Five protons and six neutrons in the 0g9/2 shell with pairing and a quadrupole force: bounds on the lowest I = 3/2, T = 1/2 level

Five protons and six neutrons occupy one j = 9/2 orbit, a finite basis of 20 states, as in the simplest model of ⁹¹Rh on a ⁸⁰Zr core. In MeV,
H = −1.5 n₀ − 0.88 n₁ − 0.65 n₂ − 0.35 n₃ − 0.02 n₄ + 0.29 n₅ + 0.48 n₆ + 0.48 n₇ + 0.18 n₈ − 0.55 n₉,
where n_J counts the pairs of angular momentum J = 0, …, 9 (isospin 1 for even J, 0 for odd). The pair energies are those of a quadrupole–quadrupole attraction, rounded, with a further 0.5 MeV of attraction for J = 0. Bound E, the lowest of the 55 levels with total spin I = 3/2 and isospin T = 1/2.

Bounds are rounded outwards (lower ones down, upper ones up), and the certificate's collected terms down. Gaps and percentages come from the printed numbers.

⟨H⟩ depends only on the mean n_J ≥ 0, so minimizing it under any conditions that every state obeys bounds E from below. There are 11·10/2 = 55 pairs, so E ≥ 55·(−1.5) = −82.5. Written as a sum over pairs, T² fixes Y = n₀ + n₂ + n₄ + n₆ + n₈ at T(T + 1)/2 + 3·11·9/8 = 75/2. Likewise I² fixes X = 2 n₁ + 6 n₂ + 12 n₃ + 20 n₄ + 30 n₅ + 42 n₆ + 56 n₇ + 72 n₈ + 90 n₉ at I(I + 1) + 11·9·j(j + 1) = 15/4 + 9801/4 = 2454. These sum rules give −45.37, at n₀ = 607/24, n₈ = 293/24 and n₉ = 35/2.

The square of the rank-k multipole operator (k = 2, …, 9) can't be negative. Recoupled into pairs, it is G_k = 11 + 2 Σ R_k(J) n_J ≥ 0, with R_k(J) = −10(−1)^J{9/2 9/2 J; 9/2 9/2 k} (a 6j symbol). The isovector one (k ≥ 1) is G′_k = 33 + 2 (Σ_(J even) − 3 Σ_(J odd)) R_k(J) n_J ≥ 0. The nine holes form pairs too. In a channel of w = 2J + 1 (singlet) or 3(2J + 1) (triplet) states, reordering the operators counts h_J = n_J + w(1 − 2·11/20) ≥ 0 of them, so n₀ ≥ 3/10, n₁ ≥ 3/10, n₂ ≥ 3/2, n₃ ≥ 7/10, n₄ ≥ 27/10, n₅ ≥ 11/10, n₆ ≥ 39/10, n₇ ≥ 3/2, n₈ ≥ 51/10 and n₉ ≥ 19/10. The SO(5) quasi-spin Casimir gives n₀ = [(11 − v)(15 − v)/4 + t(t + 1) − 3/4]/10 at seniority v and reduced isospin t. State counting allows (v, t) = (3, 3/2), (3, 1/2), (5, 3/2), (5, 1/2) and (7, 3/2), with n₀ = 27/10, 12/5, 9/5, 3/2 and 11/10, and two more, down to 3/10, so n₀ ≤ 27/10.

Of these 28 inequalities the minimum violates 17. Each step imposes the violated one that raises the bound most. Only the closest runners-up are named, and bounds come from the unrounded minima.
1. Imposing n₀ ≤ 27/10 gives E ≥ −27.87, at n₀ = 27/10, n₂ ≈ 24.65, n₈ ≈ 10.15 and n₉ = 35/2. In its place, G₉ (which was −40) would give −28.65, G₃ (which was −41) would give −28.81 and G′₉ (which was −18) would give −30.43.
2. G₉ = 11 − (92378 n₀ − 75582 n₁ + 50388 n₂ − 27132 n₃ + 11628 n₄ − 3876 n₅ + 969 n₆ − 171 n₇ + 19 n₈ − n₉)/46189 is −21.3 there. Imposing G₉ ≥ 0 gives E ≥ −22.52, at n₀ = 27/10, n₁ ≈ 6.89, n₂ ≈ 15.46, n₈ ≈ 19.34 and n₉ ≈ 10.61. In its place, G′₁ (which was −92) would give −22.83, G′₃ (which was −30) would give −23.90 and G₃ (which was −11) would give −24.61.
3. G′₉ = 33 − (92378 n₀ + 226746 n₁ + 50388 n₂ + 81396 n₃ + 11628 n₄ + 11628 n₅ + 969 n₆ + 513 n₇ + 19 n₈ + 3 n₉)/46189 is −23.1 there. Imposing G′₉ ≥ 0 gives E ≥ −17.12, at n₀ = 27/10, n₁ ≈ 3.36, n₂ ≈ 6.03, n₄ ≈ 17.94, n₈ ≈ 10.83 and n₉ ≈ 14.14. In its place, G′₂ (which was −20) would give −18.30.
4. G′₂ = 33 + (66 n₀ − 174 n₁ + 43 n₂ − 69 n₃ + n₄ + 57 n₅ − 32 n₆ + 96 n₇ − 12 n₈ − 108 n₉)/33 is −21.1 there. Imposing G′₂ ≥ 0 gives E ≥ −13.57, at n₀ = 27/10, n₁ ≈ 3.35, n₂ ≈ 6.76, n₄ ≈ 14.79, n₇ ≈ 3.42, n₈ ≈ 13.25 and n₉ ≈ 10.73. In its place, G′₁ (which was −45) would give −15.16.
5. Imposing n₆ ≥ 39/10 gives E ≥ −11.88, at n₀ = 27/10, n₁ ≈ 3.35, n₂ ≈ 7.47, n₄ ≈ 11.37, n₆ = 39/10, n₇ ≈ 3.83, n₈ ≈ 12.06 and n₉ ≈ 10.32. In its place, G₃ (which was −0.68) would give −13.46.
6. G₃ = 11 − (6006 n₀ + 4550 n₁ + 2093 n₂ − 555 n₃ − 2429 n₄ − 2709 n₅ − 1120 n₆ + 1568 n₇ + 2940 n₈ − 1764 n₉)/3003 is −1.8 there. Imposing G₃ ≥ 0 gives E ≥ −11.61, at n₀ = 27/10, n₁ ≈ 3.18, n₂ ≈ 7.01, n₄ ≈ 12.24, n₆ = 39/10, n₇ ≈ 3.84, n₈ ≈ 11.65 and n₉ ≈ 10.48. In its place, G′₁ (which was −24) would give −11.84.
7. G′₁ = 33 − (198 n₀ − 570 n₁ + 174 n₂ − 450 n₃ + 118 n₄ − 234 n₅ + 30 n₆ + 78 n₇ − 90 n₈ + 486 n₉)/99 is −26.1 there. Imposing G′₁ ≥ 0 gives E ≥ −11.27, at n₀ = 27/10, n₁ ≈ 2.19, n₂ ≈ 7.69, n₃ ≈ 1.76, n₄ ≈ 8.28, n₅ ≈ 4.02, n₆ = 39/10, n₈ ≈ 14.93 and n₉ ≈ 9.52. In its place, n₃ ≥ 7/10 would give −11.49.
8. Imposing n₇ ≥ 3/2 gives E ≥ −10.81, at n₀ = 27/10, n₁ ≈ 1.005, n₂ ≈ 7.067, n₃ ≈ 4.653, n₄ ≈ 9.067, n₅ ≈ 1.156, n₆ = 39/10, n₇ = 3/2, n₈ ≈ 14.766 and n₉ ≈ 9.187. In its place, G′₃ (which was −2.9) would give −11.00.
9. G₄ = 11 + (2574 n₀ + 1534 n₁ + 39 n₂ − 1041 n₃ − 1051 n₄ − 51 n₅ + 984 n₆ + 664 n₇ − 1116 n₈ + 324 n₉)/1287 is −0.14 there. Imposing G₄ ≥ 0 gives E ≥ −10.78, at n₀ = 27/10, n₁ ≈ 1.07, n₂ ≈ 7.03, n₃ ≈ 4.54, n₄ ≈ 9.11, n₅ ≈ 1.22, n₆ = 39/10, n₇ = 3/2, n₈ ≈ 14.76 and n₉ ≈ 9.18.
Now all 28 hold, and G₉ and G′₉ are no longer tight. For a certificate, subtract the conditions with rounded multipliers, collect terms, and give all 55 pairs the lowest coefficient:
H ≥ H − 0.6178 (27/10 − n₀) − 0.08053 G′₂ − 0.05158 h₆ − 0.4152 G₃ − 0.1542 G′₁ − 0.7392 h₇ − 0.1859 G₄ − 0.6849 (Y − 75/2) − 0.01268 (X − 2454)
≥ 42.0841 − 0.9612 n₀ − 0.9611 n₁ − 0.9612 n₂ − 0.9611 n₃ − 0.9612 n₄ − 0.9612 n₅ − 0.9613 n₆ − 0.9612 n₇ − 0.9611 n₈ − 0.9614 n₉
≥ 42.0841 − 55·0.9614 ≥ −10.80. The unrounded certificate, which isn't printed, proves the stronger −10.78.
Leaving out one group at a time, the linear program falls to −13.23 without the G′_k, to −12.78 without the odd-rank G_k, to −11.83 without the hole pairs, to −11.07 without seniority and to −10.81 without the even-rank G_k.

Trial states in this sector bound E from above. One of greatest G₂, with n_J ≈ 1.33, 1.46, 6.65, 2.55, 7.88, 3.11, 8.17, 3.44, 13.47, 6.93, gives E ≤ −3.56. The best I = 3/2, T = 1/2 vector in 3,005 determinants (2 s), with n_J ≈ 1.40, 1.47, 6.54, 2.55, 7.89, 3.11, 8.21, 3.45, 13.46, 6.92, gives E ≤ −3.58. The best vector's excess of 7.22 MeV over −10.80 comes from the certificate's terms (multiplier times value in the unrounded state), led by 0.1542·9.70 for G′₁ (21%), 0.7392·1.95 for h₇ (20%), 0.4152·3.23 for G₃ (19%), 0.1859·5.26 for G₄ (14%) and 0.08053·11.4 for G′₂ (13%).

For O of the form a†a†a† (T1) or a†a†a (T2), the three-body terms of O†O + OO† ≥ 0 cancel, which leaves 49 matrix conditions on the n_J, of size ≤ 10. Step 9 violates 31, above all T2 at rank 3/2 and isospin 1/2. That one implies 19 n₀ + 15 n₁ − 6 n₂ − 8 n₃ + 2 n₄ + 26 n₅ + 78 n₆ + 16 n₇ − 62 n₈ + 29 n₉ ≥ 0, where step 9 has −282, and this cut alone gives −9.66. With all 49, a minimum (uncertified) has n_J ≈ 2.70, 1.60, 5.56, 2.61, 8.85, 2.46, 6.85, 3.00, 13.54, 7.83.
conditions | E ≥ | gap | time
sum rules | −45.37 | 749% | <1 ms
linear program | −10.78 | 129% | 3 ms
+ T1 | −7.44 | 69% | 20 ms
+ T2 | −6.59 | 54% | 50 ms
Gaps to the upper bound are shares of the 5.58 MeV of binding below 2.00, the mean energy of all T = 1/2 states. So −6.59 ≤ E ≤ −3.58 MeV, with the lower bound from the T2 row, whose own certificate isn't printed.

For 11 nucleons and I = 3/2, each isospin has its own value of Y, and so its own two lower bounds and upper bound:
T | levels | linear program | + T1, T2 | E ≤
1/2 | 55 | −10.78 | −6.59 | −3.58
3/2 | 47 | −9.57 | −5.44 | −2.89
5/2 | 15 | −7.41 | −3.39 | −0.86
7/2 | 2 | −3.10 | −0.39 | 2.92
The best trial state has T = 1/2, but these figures don't exclude T = 3/2 as the lowest.